The saturation field of a spin-½ Heisenberg strip with three sites, one hexagon and one octagon per cell

Each cell n ∈ ℤ has spins aₙ, bₙ and cₙ of length ½ (ħ = 1), and

H = H₀ − h Sᶻ_total, with H₀ = Σₙ [aₙ·bₙ + cₙ·aₙ₊₂ + aₙ·aₙ₊₁ + bₙ·cₙ₊₁].

Bracket h_sat, the least h at which the polarized state is a ground state.

Upper bounds are rounded up.

The polarized state has ⟨H₀⟩ = 1 per cell. A magnon (one spin lowered by a step) of momentum k costs an eigenvalue of h + T, where the Hermitian matrix T has

T_aa = −2 + cos k, T_bb = −1, T_cc = −1, T_ab = 0.5, T_ac = 0.5 e^(−2ik), T_bc = 0.5 e^(ik).

With u = cos k, det(h + T) = h³ + uh² − 4h² − 2uh + 4.25h + u³ − 1. This is h(h − 1.5)² at k = 0 and (h − 0.5)(h² − 4.5h + 4) at k = π. Over all k, the largest root in h occurs at k = π. Below it a magnon lowers the energy, so h_sat ≥ h₁ = (9 + √17)/4 ≈ 3.280776.

For each spin let ν = ½ − Sᶻ and β = S⁺. Then, summing the quadratic form over sites, H = const + β†(h + T)β + V, with

V = Σₙ [ν(aₙ)ν(bₙ) + ν(cₙ)ν(aₙ₊₂) + ν(aₙ)ν(aₙ₊₁) + ν(bₙ)ν(cₙ₊₁)].

Every part is nonnegative at h₁, so h_sat = h₁ exactly.

For comparison, H is the sum of the translates of

K = a₂·b₂ + c₁·a₃ + a₂·a₃ + b₁·c₂ − h[(1/2) (aᶻ₂ + aᶻ₃ + bᶻ₁ + bᶻ₂ + cᶻ₁ + cᶻ₂)],

whose polarized state lies below all its states with 1, 2, 3 and 4 magnons beyond h ≈ 3.4142, 2.707, 2.244 and 1.354 respectively (no larger number needs more than the highest of these), so h_sat ≤ 3.415. Adding to K the best terms that cancel between translates gives 3.28078.

With coupling g on bₙ·cₙ₊₁, the cluster a₁…b₃ confirms each h₁ as h_sat to 0.00001:

g | h₁ | reached at
−1 | (5 + √57)/4 ≈ 3.1375 | k = π
0.25 | (15 + √113)/8 ≈ 3.2038 | k = π
0.5 | (4 + √6)/2 ≈ 3.2247 | k = π
1.5 | (5 + √3)/2 ≈ 3.3660 | k = π
2 | 3.5 | k = π
3 | 4 | k = π